Temple and Schur bounds for Cr₄Fe₂ as a doubly bridged pair of triangles

Sites 1, 6 are Fe³⁺ (s = 5/2); sites 2, 3, 4, 5 are Cr³⁺ (s = 3/2). H = Σ J Sᵢ·Sⱼ over 8 bonds (model values, cm⁻¹):
J = 40 on 1–2
J = 30 on 1–3, 4–6, 5–6
J = 8 on 2–3, 4–5
J = 6 on 2–5
J = 4 on 3–4
Bound E(S), the lowest energy of total spin S, and find the ground state's spin.

Bounds are rounded outwards (lower ones down, upper ones up), and the squared elements w and the terms of Schur's sum are rounded up. Errors and differences come from the printed numbers.

With S(…) summing spins, H is H₀ = 8 S₂·S₃ + 30 S₁·S(2,3) + 8 S₄·S₅ + 30 S(4,5)·S₆ plus V = 10 S₁·S₂ + 6 S₂·S₅ + 4 S₃·S₄. If S(2,3), S(1,2,3), S(4,5) and S(4,5,6) have spins a, b, c and d, H₀ has Kambe's levels ε = −11 a(a+1) + 15 b(b+1) − 11 c(c+1) + 15 d(d+1) − 322.5. Piece by piece,
  6 S₂·S(1,5) ≥ −6×(3/2)×(4 + 1) = −45
  4 S₁·S₂ ≥ −4×(3/2)×(5/2 + 1) = −21
  4 S₃·S₄ ≥ −4×(3/2)×(3/2 + 1) = −15
Pairs in several pieces get their full J: 6 + 4 = 10 on 1–2. So V ≥ −45 − 21 − 15 = −81.

By Weyl, a sector's nth level is at least its nth ε − 81; ρ is this bound for n = 2. Its first Kambe state has ⟨H⟩ = η ≥ E, where each bond of V adds J × projection factors × the dot product of the groups it joins. V's squared elements w to other states follow from 6j symbols, and only nonzero ones are listed. Temple gives E ≥ η − Σw/(ρ − η) if η < ρ. The Schur complement gives E ≥ L if L < ρ and Σ w/(ε − 81 − L) ≤ η − L.

S = 0, 43 multiplets: (a, b, c, d) = (3, 1/2, 3, 1/2) at ε = −564, (2, 1/2, 3, 1/2) at −498, (3, 1/2, 2, 1/2) at −498, (3, 3/2, 3, 3/2) at −474, …
  η = −564 + 10×(1/2)×(−10) + 6×(4/3)×(4/3)×(−3/4) + 4×(4/3)×(4/3)×(−3/4) = −1882/3, between −627.334 and −627.333, and ρ = −579.
  To (2, 1/2, 3, 1/2) at −498: w = (3×10 − 4×6 + 4×4)²×7/144 < 23.53
  To (3, 1/2, 2, 1/2) at −498: w = (6 − 4)²×7/9 < 3.112
  To (3, 3/2, 3, 3/2) at −474: w = (6 + 4)²×25/18 < 138.9
  To (2, 1/2, 2, 1/2) at −432: w = (6 + 4)²×49/144 < 34.03
  To (2, 3/2, 3, 3/2) at −408: w = (6 − 4)²×5/36 < 0.5556
  To (3, 3/2, 2, 3/2) at −408: w = (6 − 4)²×5/36 < 0.5556
  To (2, 3/2, 2, 3/2) at −342: w = (6 + 4)²×1/72 < 1.389
  Temple: E ≥ −627.334 − 202.0722/48.333 ≥ −631.52.
  Schur: L = −630.02 works, as 23.53/51.02 + 3.112/51.02 + 138.9/75.02 + 34.03/117.02 + 0.5556/141.02 + 0.5556/141.02 + 1.389/207.02 ≤ 0.462 + 0.061 + 1.852 + 0.291 + 0.004 + 0.004 + 0.007 = 2.681 ≤ 2.686.

S = 1, 119 multiplets: (a, b, c, d) = (3, 1/2, 3, 1/2) at ε = −564, (3, 1/2, 3, 3/2) at −519, (3, 3/2, 3, 1/2) at −519, (2, 1/2, 3, 1/2) at −498, …
  η = −564 + 10×(1/2)×(−10) + 6×(4/3)×(4/3)×(1/4) + 4×(4/3)×(4/3)×(1/4) = −5486/9, between −609.556 and −609.555, and ρ = −600.
  To (3, 1/2, 3, 3/2) at −519: w = (6 + 4)²×80/81 < 98.77
  To (3, 3/2, 3, 1/2) at −519: w = (6 + 4)²×80/81 < 98.77
  To (2, 1/2, 3, 1/2) at −498: w = (9×10 + 4×6 − 4×4)²×7/1296 < 51.88
  To (3, 1/2, 2, 1/2) at −498: w = (6 − 4)²×7/81 < 0.3457
  To (3, 3/2, 3, 3/2) at −474: w = (6 + 4)²×125/162 < 77.17
  To (2, 1/2, 3, 3/2) at −453: w = (6 − 4)²×35/81 < 1.729
  To (3, 1/2, 2, 3/2) at −453: w = (6 − 4)²×8/81 < 0.3951
  To (2, 3/2, 3, 1/2) at −453: w = (6 − 4)²×8/81 < 0.3951
  To (3, 3/2, 2, 1/2) at −453: w = (6 − 4)²×35/81 < 1.729
  To (2, 1/2, 2, 1/2) at −432: w = (6 + 4)²×49/1296 < 3.781
  To (2, 3/2, 3, 3/2) at −408: w = (6 − 4)²×25/324 < 0.3087
  To (3, 3/2, 2, 3/2) at −408: w = (6 − 4)²×25/324 < 0.3087
  To (2, 1/2, 2, 3/2) at −387: w = (6 + 4)²×7/162 < 4.321
  To (2, 3/2, 2, 1/2) at −387: w = (6 + 4)²×7/162 < 4.321
  To (2, 3/2, 2, 3/2) at −342: w = (6 + 4)²×5/648 < 0.7717
  Temple: E ≥ −609.556 − 344.996/9.555 ≥ −645.67, worse than Weyl's −645.
  Schur: L = −621.36 works, as 98.77/21.36 + 98.77/21.36 + 51.88/42.36 + 0.3457/42.36 + 77.17/66.36 + 1.729/87.36 + 0.3951/87.36 + 0.3951/87.36 + 1.729/87.36 + 3.781/108.36 + 0.3087/132.36 + 0.3087/132.36 + 4.321/153.36 + 4.321/153.36 + 0.7717/198.36 ≤ 4.625 + 4.625 + 1.225 + 0.009 + 1.163 + 0.02 + 0.005 + 0.005 + 0.02 + 0.035 + 0.003 + 0.003 + 0.029 + 0.029 + 0.004 = 11.8 ≤ 11.804.

Diagonalization certifies −629.19657 ≤ E(0) ≤ −629.19656. Errors from that upper end, relative to η − E ≈ −627.333 + 629.19656 = 1.86356, with Schur and Ritz keeping the lowest Kambe states exactly:
  Weyl: ≥ −645 (848%)
  Temple: ≥ −631.52 (125%)
  1 state: ≥ −630.02 (44%), ≤ −627.333 (100%)
  3 states: ≥ −629.76 (30%), ≤ −627.59 (86%)
  5 states: ≥ −629.207 (0.56%), ≤ −629.163 (1.8%)
  9 states: ≥ −629.2007 (0.22%), ≤ −629.175 (1.2%)
  16 states: ≥ −629.19658 (<0.01%), ≤ −629.19649 (<0.01%)
Second-order perturbation theory, −627.333 − 23.53/66 − 3.112/66 − 138.9/90 − 34.03/132 − 0.5556/156 − 0.5556/156 − 1.389/222 ≈ −629.55, is too low by 19% of η − E.

For other spins Weyl gives E(2) ≥ −600 from (3, 1/2, 3, 3/2), E(3) ≥ −555 from (3, 3/2, 3, 3/2), E(4) ≥ −480 from (3, 3/2, 3, 5/2), and no less for the rest. So S = 0 is lowest, by between −621.36 + 629.19656 = 7.83656 and −609.555 + 629.19657 = 19.64157 cm⁻¹.